At which order in the interaction does each density-matrix bound fail? The H₈²⁺ ring at 1.3 Å, (6e, 8o)

The 8 protons lie in order on a regular polygon with the side 1.3 Å. H is the Coulomb Hamiltonian of 6 electrons in the 8 active orbitals of a ¹Ag CASSCF/6-31G solution. The orbitals listed are the canonical Hartree–Fock orbitals of this H. This finite model is defined by its integrals in double precision, and its lower bounds say nothing about the continuum.

Orbitals (D2h labels; main atomic weights):
1 (ag): σ
2 (b₁u): σ; H2/H4/H6/H8 1s 50%, H3/H7 1s 50%
3 (b₂u): σ; H1/H5 1s 50%, H2/H4/H6/H8 1s 50%
4 (ag): nonbonding; H1/H3/H5/H7 1s 100%
5 (b₃g): nonbonding; H2/H4/H6/H8 1s 100%
6 (b₁u): σ*; H2/H4/H6/H8 1s 50%, H3/H7 1s 50%
7 (b₂u): σ*; H1/H5 1s 50%, H2/H4/H6/H8 1s 50%
8 (ag): σ*

The determinant Φ with occupations |22200000⟩ lies at −3.1790 hartree. E is H's lowest singlet eigenvalue, in millihartree (mEh) from there, and −E will be called the correlation energy. Now let F be Φ's Fock operator and H(λ) = F + λ(H − F), with integrals again in double precision. E(λ) is its lowest singlet eigenvalue minus ⟨Φ|H(λ)|Φ⟩. How do the lower bounds on E(λ)/λ² depend on λ?

Energy bounds are rounded outwards (lower ones down, upper ones up). The gaps and percentages that follow come from the printed numbers.

⟨H⟩ is linear in the one- and two-electron density matrices (the moments), so its minimum under conditions that every state obeys is a lower bound, here certified in interval arithmetic. The minimizing moments are called the optimum. With annihilators a, occupations n = a†a and their total N, ⟨B†B⟩ ≥ 0 for any linear combination B of monomials aa (D), a†a† (Q) or a†a (G). For aaa (T1) or a†aa (T2), the three-electron terms cancel in ⟨B†B + BB†⟩ ≥ 0. The moments are spin-invariant, and obey the sum rules ⟨X(N − 6)⟩ = ⟨XS_z⟩ = 0 for X = 1 or a†a.

The orbital energies are −1128, −999, −999, −561, −561, −227, −227, −4 mEh. As λ → 0, E/λ² tends to the MP2 energy. In it, moving electrons i,j → a,b gives −c(x² + y² − xy)/Δ, with the repulsion integrals x = (i,a|j,b) and y = (i,b|j,a), the rise Δ in orbital energies, and c = 1, 2 or 4 orderings of the indices. The largest terms are:
2,3 → 4,5: (2,4|3,5) = −34 and (2,5|3,4) = 34, so −4×(34² + 34² + 34×34)/876 = −15.8
2,2 → 4,4: (2,4|2,4) = 79, so −79²/876 = −7.1
2,2 → 5,5: (2,5|2,5) = 79, so −79²/876 = −7.1
3,3 → 4,4: (3,4|3,4) = 79, so −79²/876 = −7.1
3,3 → 5,5: (3,5|3,5) = 79, so −79²/876 = −7.1
1,2 → 4,6: (1,4|2,6) = 45 and (1,6|2,4) = 31, so −4×(45² + 31² − 45×31)/1339 = −4.8
1,2 → 5,7: (1,5|2,7) = −45 and (1,7|2,5) = −31, so −4×(45² + 31² − 45×31)/1339 = −4.8
From unrounded integrals, all terms add up to −95.25 (uncertified).

Bounds on E/λ², from above by the numerically exact full-CI state Ψ, with each gap as a share of that correlation energy. Pauli caps each spin orbital at one electron, and – was not solved. At λ = 2, the lowest state is no longer one that resembles Φ.
λ | weight of Φ | upper | D+Pauli | DQ | DG | DQG | DQG+T1 | DQG+T1+T2
1/32 | 0.99991 | −96.19 | −29086 (30138%) | −330 (243%) | −108.23 (13%) | −106.80 (11%) | −100.35 (4.3%) | –
1/16 | 0.99965 | −97.17 | −14789 (15120%) | −328 (238%) | −109.41 (13%) | −107.88 (11%) | −101.28 (4.2%) | –
1/8 | 0.9986 | −99.1947 | −7637 (7599%) | −324 (227%) | −111.93 (13%) | −110.21 (11%) | −103.29 (4.1%) | −99.2025 (0.0079%)
1/4 | 0.9937 | −103.5493 | −4053 (3814%) | −318 (207%) | −117.57 (14%) | −115.47 (12%) | −107.95 (4.2%) | −103.5903 (0.040%)
1/2 | 0.9702 | −113.668 | −2245 (1875%) | −312.5 (175%) | −131.72 (16%) | −128.77 (13%) | −119.71 (5.3%) | −113.955 (0.25%)
1 | 0.831 | −140.90 | −1315 (833%) | −674 (378%) | −174.4 (24%) | −169.2 (20%) | −154.63 (9.7%) | −143.90 (2.1%)
2 | 0.000 | −258.25 | −796 (208%) | −791 (206%) | −286.7 (11%) | −286.7 (11%) | −282.9 (9.5%) | −268.12 (3.8%)
−1/2 | 0.9834 | −82.770 | −2776 (3254%) | −407 (392%) | −97.03 (17%) | −95.91 (16%) | −90.01 (8.7%) | −82.972 (0.24%)
−1 | 0.945 | −74.249 | −1740 (2243%) | −1025 (1280%) | −94.4 (27%) | −93.37 (26%) | −85.27 (15%) | −75.304 (1.4%)
seconds at λ = 1 | – | – | 0.07 | 0.09 | 0.1 | 0.1 | 0.3 | 1.9

If a gap in E goes as λᵖ, then doubling λ multiplies the gap in E/λ² by 2ᵖ⁻².
conditions | λ | p
D+Pauli | 1/32 to 1/16 | 2 + log₂(14691.83/28989.81) = 1.0
DQ | 1/32 to 1/16 | 2 + log₂(230.83/233.81) = 2.0
DG | 1/32 to 1/16 | 2 + log₂(12.24/12.04) = 2.0
DQG | 1/32 to 1/16 | 2 + log₂(10.71/10.61) = 2.0
DQG+T1 | 1/32 to 1/16 | 2 + log₂(4.11/4.16) = 2.0
DQG+T1+T2 | 1/8 to 1/4 | 2 + log₂(0.0410/0.0078) = 4.4
To judge by these couplings: D+Pauli fails already at first order; DQ, DG, DQG and DQG+T1 get the second-order (MP2) term wrong; DQG+T1+T2 has an error that falls much faster than λ².

An eigenvalue is the least value of a condition's mean square over B with coefficients of norm 1. These are uncertified, like the moments below (– if above −10⁻⁵).
λ | 1/8 | 1/4 | 1/2 | 1 | 2 | −1/2 | −1
G at the DQ optimum | −0.0067 | −0.025 | −0.10 | −1.8 | −1.8 | −0.18 | −1.6
T1 at the DQG optimum | −0.00019 | −0.00087 | −0.0043 | −0.025 | −0.077 | −0.0018 | −0.0086
T2 at the DQG optimum | −0.00028 | −0.0012 | −0.0061 | −0.033 | −0.13 | −0.0030 | −0.012

At λ = 1/4, the DQ optimum violates G, for example on orbitals 4, 5 [nonbonding]. Take B₁ = a†₅↓a₄↓ and B₂ = a†₄↑a₅↑.
rounded mean of | Ψ | DQ
B₁†B₁ = n₄↓(1−n₅↓) = n₄↓ − n₄↓n₅↓ | 0.002 | −0.001
B₂†B₂ = (1−n₄↑)n₅↑ = n₅↑ − n₄↑n₅↑ | 0.002 | −0.001
B₁†B₂ = a†₄↓a₅↓a†₄↑a₅↑ = a†₄↑a†₄↓a₅↓a₅↑ | 0.001 | 0.008
The last column's −0.001 for B₁ is already impossible, and the cross term makes it worse. For B = B₁ − B₂, ⟨B†B⟩ = −0.001 − 0.001 − 2×0.008 = −0.018, against 0.002 in Ψ.

At λ = 1/4, the DQG optimum violates T1, for example on orbitals 1 [σ] and 4, 5 [nonbonding]. Take B₁ = a₅↓a₅↑a₁↑ and B₂ = a₄↓a₄↑a₁↑ (braces are anticommutators).
rounded mean of | Ψ | DQG
{B₁†, B₁} = n₁↑n₅↑n₅↓ + (1−n₁↑)(1−n₅↑)(1−n₅↓) = 1 − n₁↑ − n₅↑ − n₅↓ + n₁↑n₅↑ + n₁↑n₅↓ + n₅↑n₅↓ | 0.0019 | 0.0008
{B₂†, B₂} = n₁↑n₄↑n₄↓ + (1−n₁↑)(1−n₄↑)(1−n₄↓) | 0.0019 | 0.0008
{B₁†, B₂} = [n₁↑ + (1−n₁↑)]a†₅↑a†₅↓a₄↓a₄↑ = a†₅↑a†₅↓a₄↓a₄↑ | 0.0014 | 0.0015
In the last column the cross term's size exceeds the Cauchy–Schwarz limit √(0.0008×0.0008) = 0.0008. For B = B₁ − B₂, ⟨B†B + BB†⟩ = 0.0008 + 0.0008 − 2×0.0015 = −0.0014, against 0.0010 in Ψ.

At λ = 1/4, the DQG optimum violates T2, for example on orbitals 3 [σ] and 4, 5 [nonbonding]. Take B₁ = a†₅↓a₄↑a₃↑ and B₂ = a†₄↓a₅↑a₃↑.
rounded mean of | Ψ | DQG
{B₁†, B₁} = n₃↑n₄↑(1−n₅↓) + (1−n₃↑)(1−n₄↑)n₅↓ = n₅↓ + n₃↑n₄↑ − n₃↑n₅↓ − n₄↑n₅↓ | 0.00177 | 0.00125
{B₂†, B₂} = n₃↑(1−n₄↓)n₅↑ + (1−n₃↑)n₄↓(1−n₅↑) | 0.00177 | 0.00125
{B₁†, B₂} = −[n₃↑ + (1−n₃↑)]a†₄↑a†₄↓a₅↓a₅↑ = −a†₄↑a†₄↓a₅↓a₅↑ | −0.00136 | −0.00148
In the last column the cross term's size exceeds the Cauchy–Schwarz limit √(0.00125×0.00125) = 0.00125. For B = B₁ + B₂, ⟨B†B + BB†⟩ = 0.00125 + 0.00125 − 2×0.00148 = −0.00046, against 0.00082 in Ψ.

At λ = 2, the DQ optimum violates G, for example on orbitals 1, 2 [σ]. Take B₁ = a†₁↑a₂↑ and B₂ = a†₂↓a₁↓.
rounded mean of | Ψ | DQ
B₁†B₁ = (1−n₁↑)n₂↑ = n₂↑ − n₁↑n₂↑ | 0.289 | 0.050
B₂†B₂ = n₁↓(1−n₂↓) = n₁↓ − n₁↓n₂↓ | 0.409 | 0.000
B₁†B₂ = a†₂↑a₁↑a†₂↓a₁↓ = a†₂↑a†₂↓a₁↓a₁↑ | −0.203 | −0.941
In the last column B₂ has a mean square of about zero, which by Cauchy–Schwarz leaves no room for such a cross term. For B = B₁ + B₂, ⟨B†B⟩ = 0.050 + 0.000 − 2×0.941 = −1.832, against 0.292 in Ψ.

At λ = −1, the DG optimum violates Q, for example on orbitals 2, 3 [σ] and 4, 5 [nonbonding]. Take B₁ = a†₄↑a†₄↓, B₂ = a†₅↑a†₅↓, B₃ = a†₂↑a†₂↓ and B₄ = a†₃↑a†₃↓.
rounded mean of | Ψ | DG
B₁†B₁ = (1−n₄↑)(1−n₄↓) = 1 − n₄↑ − n₄↓ + n₄↑n₄↓ | 0.9693 | 0.9643
B₂†B₂ = (1−n₅↑)(1−n₅↓) = 1 − n₅↑ − n₅↓ + n₅↑n₅↓ | 0.9693 | 0.9643
B₃†B₃ = (1−n₂↑)(1−n₂↓) = 1 − n₂↑ − n₂↓ + n₂↑n₂↓ | 0.0142 | 0.0146
B₄†B₄ = (1−n₃↑)(1−n₃↓) = 1 − n₃↑ − n₃↓ + n₃↑n₃↓ | 0.0142 | 0.0146
B₁†B₂ = a₄↓a₄↑a†₅↑a†₅↓ = a†₅↑a†₅↓a₄↓a₄↑ | 0.0130 | 0.0126
B₁†B₃ = a₄↓a₄↑a†₂↑a†₂↓ = a†₂↑a†₂↓a₄↓a₄↑ | 0.0729 | 0.0808
B₁†B₄ = a₄↓a₄↑a†₃↑a†₃↓ = a†₃↑a†₃↓a₄↓a₄↑ | 0.0729 | 0.0808
B₂†B₃ = a₅↓a₅↑a†₂↑a†₂↓ = a†₂↑a†₂↓a₅↓a₅↑ | 0.0729 | 0.0808
B₂†B₄ = a₅↓a₅↑a†₃↑a†₃↓ = a†₃↑a†₃↓a₅↓a₅↑ | 0.0729 | 0.0808
B₃†B₄ = a₂↓a₂↑a†₃↑a†₃↓ = a†₃↑a†₃↓a₂↓a₂↑ | 0.0130 | 0.0079
For B = B₁ + B₂ − 5B₃ − 5B₄, the last column gives ⟨B†B⟩ = 0.9643 + 0.9643 + 25×0.0146 + 25×0.0146 + 2×0.0126 − 10×0.0808 − 10×0.0808 − 10×0.0808 − 10×0.0808 + 50×0.0079 = −0.1532, against 0.4086 in Ψ.

The DQ gap is 16 times the DG gap with repulsion (λ = 1), and 47 times it with attraction (λ = −1).